Order of two Bloch levels at k = (0, 0, 1/2) in a monoclinic lattice with space group P2₁

A particle in the infinite continuum has H = −∇² + V, with

V = 0.4 C₁ + 0.3 C₂ + 0.4 C₃ − 0.4 C₄
C₁ = cos x
C₂ = cos z
C₃ = sin x sin y
C₄ = sin(x − z) cos y

The coordinates are the phases bᵢ·r of the cell's reciprocal basis, so ∇² = ∂x² + 0.5∂x∂z + 1.25∂y² + 1.5∂z², with energies in units of ħ²b₁²/2m. Reciprocal vectors G = (h, j, l) have integer entries, and |G|² = h² + 0.5hl + 1.25j² + 1.5l².

At Bloch vector k = (0, 0, 1/2), sector A is even under (x, y, z) → (−x, y + π, −z). Sector B is odd under (−x, y + π, −z). Bound their lowest levels, E_A and E_B, and Δ = E_B − E_A.

Bounds are rounded outwards (lower ones down, upper ones up), and each term in a sum's upper bound is rounded up. Percentages, and bounds on Δ for this V, come from the printed numbers.

Term by term V ≥ −(0.4×1 + 0.3×1 + 0.4×1 + 0.4×1) = −1.5, and subdividing the cell proves V ≥ v = −1.03.

Sector A has symmetrized waves of kinetic energy 0.375, 1.125, 1.625, …, of which eight are needed.

function | kinetic energy t | mean square
f₁ = cos(z/2) | 0.375 | 1/2
f₂ = cos(x − z/2) | 1.125 | 1/2
f₃ = cos(x + z/2) | 1.625 | 1/2
f₄ = sin(x − z/2) sin y | 2.375 | 1/4
f₅ = sin(x − z/2) cos y | 2.375 | 1/4
f₆ = sin(x + z/2) sin y | 2.875 | 1/4
f₇ = cos(3z/2) | 3.375 | 1/2
f₈ = sin(x − 3z/2) cos y | 4.875 | 1/4

C₁f₁ = (1/2) f₂ + (1/2) f₃
C₂f₁ = (1/2) f₁ + (1/2) f₇
C₃f₁ = (1/2) f₄ + (1/2) f₆
C₄f₁ = (1/2) f₅ + (1/2) f₈
Vf₁ = 0.15 f₁ + 0.2 f₂ + 0.2 f₃ + 0.2 f₄ − 0.2 f₅ + 0.2 f₆ + 0.15 f₇ − 0.2 f₈

So f₁ has energy θ = 0.375 + 0.15 = 0.525, and squared couplings (after normalization) w₂ = 0.2² = 0.04, w₃ = 0.2² = 0.04, w₄ = 0.2²/2 = 0.02, w₅ = 0.2²/2 = 0.02, w₆ = 0.2²/2 = 0.02, w₇ = 0.15² = 0.0225 and w₈ = 0.2²/2 = 0.02. W = V − v is nonnegative with mean 1.18 in f₁, so Cauchy–Schwarz gives W ≥ |Wf₁⟩⟨Wf₁|/⟨f₁, Wf₁⟩ (Aronszajn). This rank-one term lifts the lowest level of −∇² + v from −0.655 to at least E, for any E between that and the next level, 0.095, at which Σ w/(t + v − E) ≤ 1.18²/(E + 0.655) − 1.18. At E = 0.03 the left side is 0.04/0.065 + 0.04/0.565 + 0.04/1.315 + 0.02/1.815 + 0.0225/2.315 + 0.02/3.815 ≤ 0.616 + 0.071 + 0.031 + 0.012 + 0.010 + 0.006 = 0.746 and the right is at least 0.852, so E_A ≥ 0.03. V averages 0 in f₂, so f₁ + u f₂ has energy (0.525 + 0.4 u + 1.125 u²)/(1 + u²), and u = −0.3 gives E_A ≤ 0.47.

Sector B starts at t = 0.375, 1.125, 1.625, …, of which eight are needed.

function | t | mean square
g₁ = sin(z/2) | 0.375 | 1/2
g₂ = sin(x − z/2) | 1.125 | 1/2
g₃ = sin(x + z/2) | 1.625 | 1/2
g₄ = cos(x − z/2) cos y | 2.375 | 1/4
g₅ = cos(x − z/2) sin y | 2.375 | 1/4
g₆ = cos(x + z/2) sin y | 2.875 | 1/4
g₇ = sin(3z/2) | 3.375 | 1/2
g₈ = cos(x − 3z/2) cos y | 4.875 | 1/4

C₁g₁ = −(1/2) g₂ + (1/2) g₃
C₂g₁ = −(1/2) g₁ + (1/2) g₇
C₃g₁ = (1/2) g₅ − (1/2) g₆
C₄g₁ = −(1/2) g₄ + (1/2) g₈
Vg₁ = −0.15 g₁ − 0.2 g₂ + 0.2 g₃ + 0.2 g₄ + 0.2 g₅ − 0.2 g₆ + 0.15 g₇ − 0.2 g₈

Here θ = 0.375 − 0.15 = 0.225, and w₂ = 0.2² = 0.04, w₃ = 0.2² = 0.04, w₄ = 0.2²/2 = 0.02, w₅ = 0.2²/2 = 0.02, w₆ = 0.2²/2 = 0.02, w₇ = 0.15² = 0.0225 and w₈ = 0.2²/2 = 0.02. Now W has mean 0.88, and E = −0.05 lies between −0.655 and 0.095. The sum is 0.04/0.145 + 0.04/0.645 + 0.04/1.395 + 0.02/1.895 + 0.0225/2.395 + 0.02/3.895 ≤ 0.276 + 0.063 + 0.029 + 0.011 + 0.010 + 0.006 = 0.395, against 0.88²/0.605 − 0.88 ≥ 0.4, so E_B ≥ −0.05. V averages 0 in g₂, so g₁ + u g₂ has energy (0.225 − 0.4 u + 1.125 u²)/(1 + u²), and u = 0.21 gives E_B ≤ 0.19.

So far −0.52 ≤ Δ ≤ 0.16, which leaves the order open. Now let P project on a sector's n functions of least kinetic energy, listed above or not. Ritz's upper bound ignores the rest. Schur's lower bound keeps the couplings to them, but lowers V to −1.03 among them. Aronszajn's lowers W = V + 1.03 ≥ 0 to WP(PWP)⁻¹PW, and also bounds the second level, which Temple's inequality needs.

sector | n | Ritz (upper) | Schur | Aronszajn | Temple | (upper − best lower)/splitting | time
A | 1 | 0.53 | −0.01 | 0.03 | no bound | 170% | 5 ms
A | 5 | 0.444 | 0.371 | 0.377 | 0.231 | 23% | 5 ms
A | 11 | 0.4091 | 0.4018 | 0.4019 | 0.3628 | 2.4% | 5 ms
A | 27 | 0.40383 | 0.40337 | 0.40338 | 0.39893 | 0.15% | 7 ms
A | 60 | 0.4034398 | 0.4034357 | 0.4034357 | 0.4033583 | 0.0014% | 12 ms
B | 1 | 0.23 | −0.10 | −0.05 | −3.96 | 95% | 4 ms
B | 5 | 0.147 | 0.089 | 0.093 | 0.031 | 18% | 4 ms
B | 11 | 0.1154 | 0.1073 | 0.1076 | 0.0833 | 2.6% | 5 ms
B | 27 | 0.10920 | 0.10882 | 0.10883 | 0.10674 | 0.13% | 6 ms
B | 60 | 0.1088793 | 0.1088761 | 0.1088762 | 0.1088402 | 0.0011% | 12 ms

Hence −0.2945636 ≤ Δ ≤ −0.2945564, and B is lower. Among all the levels at this k (uncertified), E_A is band 2 and E_B is band 1.

First-order perturbation theory gives Δ = −0.3. Second order gives 0.525 − 0.04/0.75 − 0.04/1.25 − 0.04/2 − 0.02/2.5 − 0.0225/3 − 0.02/4.5 ≈ 0.3997 for A, which is provably too low, by about 1.3% of |Δ|. For B it gives 0.225 − 0.04/0.75 − 0.04/1.25 − 0.04/2 − 0.02/2.5 − 0.0225/3 − 0.02/4.5 ≈ 0.0997, which is provably too low, by about 3.1% of |Δ|.

By Hellmann–Feynman, ⟨C⟩ is a level's slope in that term's amplitude. The means in the converged states are uncertified, and the last column is proved.

term | mean in f₁ | in state A | in g₁ | in state B | Δ without the term
C₁ | 0 | −0.38 | 0 | −0.36 | [−0.299, −0.298]
C₂ | 1/2 | 0.43 | −1/2 | −0.54 | [−0.000001, 0.000001]
C₃ | 0 | −0.08 | 0 | −0.08 | [−0.295, −0.294]
C₄ | 0 | 0.08 | 0 | 0.07 | [−0.297, −0.296]